Casimir inequalities for a spin-(1, ½) Heisenberg strip with two sites and one pentagon per cell

Each cell n ∈ ℤ has spins aₙ and bₙ of lengths 1 and ½ (ħ = 1), and

H = Σₙ [aₙ·bₙ + aₙ·aₙ₊₁ + bₙ·bₙ₊₂].

Bound the ground-state energy per cell, e, in exact rationals by adding angular momenta.

Bounds and percentage ranges are rounded outwards (lower ends down, upper ends up), but a fraction's decimal after ≈ is rounded to the nearest. The gap and percentages come from the printed bounds.

Averaged over n, let x = ⟨aₙ·bₙ⟩, y = ⟨aₙ·aₙ₊₁⟩ and z = ⟨bₙ·bₙ₊₂⟩, so that e = x + y + z. A block here is two groups of spins, with one coupling inside each and one between them. The pairs in a group of total length A add up to [A(A + 1) − Σs(s + 1)]/2, and groups of lengths A ≥ B have a scalar product in [−B(A + 1), AB]. A block's lowest level, averaged over its images under the lattice's symmetries, is a linear inequality on the means, and a linear program combines these.

Single bonds give x ≥ −1, y ≥ −2 and z ≥ −3/4, so e ≥ −1 − 2 − 3/4 = −15/4 = −3.75.

Blocks of three spins:
- b₃·(b₁ + a₃) ≥ −½×(3/2 + 1), so x + z ≥ −5/4 (the last optimum had −7/4).
- a₂·(a₁ + a₃) ≥ −1×(2 + 1), so y ≥ −3/2 (was −2).
Then e = (x + z) + y ≥ −5/4 − 3/2 = −11/4 = −2.75. An optimal point is x = −1, y = −3/2, z = −1/4.

Blocks of four spins:
- a₂·(a₁ + b₂ + a₃) ≥ −1×(5/2 + 1), so x + 2y ≥ −7/2 (was −4).
- b₃·(b₁ + a₃ + b₅) ≥ −½×(2 + 1), so x + 2z ≥ −3/2.
Then e = (1/2)(x + 2y) + (1/2)(x + 2z) ≥ −7/4 − 3/4 = −5/2 = −2.5. An optimal point is x = −1/2, y = −3/2, z = −1/2. Such blocks of five or six gain nothing in x, y and z alone.

Bring in the uncoupled p = ⟨aₙ·bₙ₊₁ + bₙ·aₙ₊₁⟩/2, which must cancel in the end:
- With a₂ + b₂ of length ½ or 3/2, (a₁ + a₃)·(a₂ + b₂) + 2 a₂·b₂ is at least −3/2 − 2 = −7/2 or −9/2 + 1 = −7/2, so x + y + p ≥ −7/4.
- b₃·(b₁ + b₅) ≥ −½×(1 + 1), so z ≥ −1/2.
- With b₁ + b₃ of length 0 or 1, −a₂·(b₁ + b₃) + b₁·b₃ is at least 0 − 3/4 = −3/4 or −1 + 1/4 = −3/4, so z − 2p ≥ −3/4.
Then e = (x + y + p) + (1/2)z + (1/2)(z − 2p) ≥ −7/4 − 1/4 − 3/8 = −19/8 = −2.375. An optimal point is x = −3/8, y = −3/2, z = −1/2, p = 1/8.

Bring in the uncoupled q = ⟨aₙ·bₙ₊₂ + bₙ·aₙ₊₂⟩/2, r = ⟨aₙ·aₙ₊₂⟩ and t = ⟨bₙ·bₙ₊₄⟩, which must cancel in the end:
- With a₁ + b₂ + a₃ of length ½, 3/2 or 5/2, 5 a₂·(a₁ + b₂ + a₃) + 2 (a₁·b₂ + a₁·a₃ + b₂·a₃) is at least −5 − 4 = −9, −25/2 − 1 = −27/2 or −35/2 + 4 = −27/2, so 5x + 10y + 4p + 2r ≥ −27/2.
- With b₁ + a₃ + b₅ of length 0, 1 or 2, 4 b₃·(b₁ + a₃ + b₅) + b₁·a₃ + b₁·b₅ + a₃·b₅ is at least 0 − 7/4 = −7/4, −4 − 3/4 = −19/4 or −6 + 5/4 = −19/4, so 4x + 8z + 2q + t ≥ −19/4.
- With a₁ + b₁ of length ½ or 3/2, −3 a₃·(a₁ + b₁) + 2 a₁·b₁ is at least −3/2 − 2 = −7/2 or −9/2 + 1 = −7/2, so 2x − 3q − 3r ≥ −7/2.
- a₁·a₃ ≤ 1×1, so r ≤ 1.
- b₁·b₅ ≤ ½×½, so t ≤ 1/4.
Then e = (1/10)(5x + 10y + 4p + 2r) + (3/32)(4x + 8z + 2q + t) + (1/16)(2x − 3q − 3r) + (1/20)z + (1/5)(z − 2p) − (1/80)r − (3/32)t ≥ −27/20 − 57/128 − 7/32 − 1/40 − 3/20 − 1/80 − 3/128 = −89/40 = −2.225. An optimal point is x = −1/4, y = −59/40, z = −1/2, p = 1/8, q = 0, r = 1, t = 1/4.

All two-group blocks of up to six among nine consecutive spins (ordered a₁, b₁, a₂, …), with 13 unknowns, give e ≥ −2.2245 from 8 inequalities, a separate certificate that is not printed. The uncoupled p, q, r and t were picked with hindsight, by trying subsets of the means in this program's certificate.

From above, take products of blocks in which two groups at full length are coupled to their least total spin. The projection theorem gives the moments, and a bond between blocks has their product. Periods of 1, 2, 3 and 4 cells were searched.
- Single spins, repeated every two cells: point a₁, b₂ up and b₁, a₂ down. Then x = −1/2, y = −1 and z = 1/4, so e ≤ −5/4 = −1.25.
- Pairs, repeated every two cells: couple a₁ with b₁ to total spin ½, pointing up, so that ⟨a₁·b₁⟩ = −1, ⟨aᶻ₁⟩ = 2/3 and ⟨bᶻ₁⟩ = −1/6; likewise a₂ with b₂, pointing down. Then x = −1, y = −4/9 and z = 1/36, so e ≤ −17/12 ≈ −1.4167.
- Up to five spins, repeated every two cells: couple a₁ + b₂ (spin 3/2) with b₁ + a₂ (spin 3/2) to a singlet, so that, for example, ⟨a₁·a₂⟩ = −5/3, ⟨b₁·b₂⟩ = −5/12 and ⟨a₁·b₁⟩ = −5/6. Then x = −5/6, y = (−5/3 + 0)/2 = −5/6 and z = 0, so e ≤ −5/3 ≈ −1.6667.

Numerically, locally translation-invariant density matrices on 9 spins certify e ≥ −2.099 (1 s for the best cluster tried), and a matrix-product state of bond dimension 32 certifies e ≤ −1.973 (2 s). The gap between the rational bounds −2.2245 (from all two-group blocks) and −5/3 is 0.558, about 28% of |e| ≈ 1.973. By the numerical bounds, the rational lower bound's own error is 22 to 46% of that gap.

The matrix-product state has x = −0.410, y = −1.262, z = −0.302, p = 0.162, q = −0.024, r = 0.625 and t = 0.114 (uncertified). Its excess over −89/40, which includes its own error, is the sum of each inequality's slack times its multiplier:

inequality | slack | multiplier | product
5x + 10y + 4p + 2r ≥ −27/2 | 0.728 | 1/10 | 0.073
4x + 8z + 2q + t ≥ −19/4 | 0.760 | 3/32 | 0.071
2x − 3q − 3r ≥ −7/2 | 0.877 | 1/16 | 0.055
z ≥ −1/2 | 0.198 | 1/20 | 0.010
z − 2p ≥ −3/4 | 0.124 | 1/5 | 0.025
r ≤ 1 | 0.375 | 1/80 | 0.005
t ≤ 1/4 | 0.136 | 3/32 | 0.013

These products, from the rounded means, add up to 0.252.

With coupling J on the z bonds, e = x + y + Jz. Leaving out the uncoupled pairs, the inequalities above give:

J | optimal x, y, z | e ≥
0 to 1 | −1, −5/4, −1/4 | −9/4 − (1/4)J
1 to 4 | −1/2, −3/2, −1/2 | −2 − (1/2)J